Kambe's coupling scheme for a Heisenberg magnet on two triangles that share a side

Site i has spin sᵢ and spin vector Sᵢ (ħ = 1). Find the lowest eigenvalue E₀, and the fields h at which the magnetization jumps when −hΣᵢ Sᵢᶻ is added, for
  (a) H = 4S₁·S₂ + 4S₁·S₃ + S₁·S₄ + S₂·S₄ + S₃·S₄, with all spins 1
  (b) H = 6S₁·S₂ + 6S₁·S₃ + S₁·S₄ + S₂·S₄ + S₃·S₄, with all spins 1/2
  (c) H = 2S₁·S₂ + 2S₁·S₃ + S₁·S₄ + S₂·S₄ + S₃·S₄, with all spins 1/2
  (d) H = −S₁·S₂ − S₁·S₃ + S₁·S₄ + S₂·S₄ + S₃·S₄, with spin 3/2 on sites 1 and 4; 2 on sites 2 and 3

(a) Let A = S₂ + S₃, B = S₁ + A, S = B + S₄. Then
  H = 4S₁·A + B·S₄ = −2A² + (3/2)B² + (1/2)S² − 5.
These squares commute, a group of spin p has the square p(p + 1), and only the triangle rule ties their spins. For each spin of each group, keep the least sum of the terms within it, with the spins of its two parts that reach it:
  For A, spin 0 gives 0; 1 gives −4; 2 gives −12
  For B, spin 0 from (1, 1) gives −4; 1 from (1, 2) gives −12 + 3 = −9; 2 from (1, 2) gives −12 + 9 = −3; 3 from (1, 2) gives −12 + 18 = 6
  For S, spin 0 from (1, 1) gives −9; 1 from (1, 1) gives −9 + 1 = −8; 2 from (1, 1) gives −9 + 3 = −6; 3 from (2, 1) gives −3 + 6 = 3; 4 from (3, 1) gives 6 + 10 = 16

So E₀ = −9 − 5 = −14, at total spin 0. Minimizing each square separately would give −17, 21% too low. The slopes of the lower convex hull of the last line are the fields: the magnetization jumps to 1 at h = 1, to 2 at h = 2, to 3 at h = 9 and to 4 at h = 13.

(b) With the same groups,
  H = 6S₁·A + B·S₄ = −3A² + (5/2)B² + (1/2)S² − 21/8.
The least partial sums are
  For A, spin 0 gives 0; 1 gives −6
  For B, spin 1/2 from (1/2, 1) gives −6 + 15/8 = −33/8; 3/2 from (1/2, 1) gives −6 + 75/8 = 27/8
  For S, spin 0 from (1/2, 1/2) gives −33/8; 1 from (1/2, 1/2) gives −33/8 + 1 = −25/8; 2 from (3/2, 1/2) gives 27/8 + 3 = 51/8

So E₀ = −33/8 − 21/8 = −27/4, at total spin 0. Every square is at its own optimum. The magnetization jumps to 1 at h = 1 and to 2 at h = 19/2.

(c) With the same groups,
  H = 2S₁·A + B·S₄ = −A² + (1/2)B² + (1/2)S² − 9/8.
The least partial sums are
  For A, spin 0 gives 0; 1 gives −2
  For B, spin 1/2 from (1/2, 1) gives −2 + 3/8 = −13/8; 3/2 from (1/2, 1) gives −2 + 15/8 = −1/8
  For S, spin 0 from (1/2, 1/2) gives −13/8; 1 from (1/2, 1/2) gives −13/8 + 1 = −5/8; 2 from (3/2, 1/2) gives −1/8 + 3 = 23/8

So E₀ = −13/8 − 9/8 = −11/4, at total spin 0. Every square is at its own optimum. The magnetization jumps to 1 at h = 1 and to 2 at h = 7/2.

(d) With the same groups,
  H = −S₁·A + B·S₄ = (1/2)A² − B² + (1/2)S².
The least partial sums are
  For A, spin 0 gives 0; 1 gives 1; 2 gives 3; 3 gives 6; 4 gives 10
  For B, spin 1/2 from (3/2, 1) gives 1 − 3/4 = 1/4; 3/2 from (3/2, 0) gives −15/4; 5/2 from (3/2, 1) gives 1 − 35/4 = −31/4; 7/2 from (3/2, 2) gives 3 − 63/4 = −51/4; 9/2 from (3/2, 3) gives 6 − 99/4 = −75/4; 11/2 from (3/2, 4) gives 10 − 143/4 = −103/4
  For S, spin 0 from (3/2, 3/2) gives −15/4; 1 from (5/2, 3/2) gives −31/4 + 1 = −27/4; 2 from (7/2, 3/2) gives −51/4 + 3 = −39/4; 3 from (9/2, 3/2) gives −75/4 + 6 = −51/4; 4 from (11/2, 3/2) gives −103/4 + 10 = −63/4; 5 from (11/2, 3/2) gives −103/4 + 15 = −43/4; 6 from (11/2, 3/2) gives −103/4 + 21 = −19/4; 7 from (11/2, 3/2) gives −103/4 + 28 = 9/4

So E₀ = −63/4, at total spin 4. Minimizing each square separately would give −143/4, 127% too low. The magnetization jumps to 5 at h = 5, to 6 at h = 6 and to 7 at h = 7.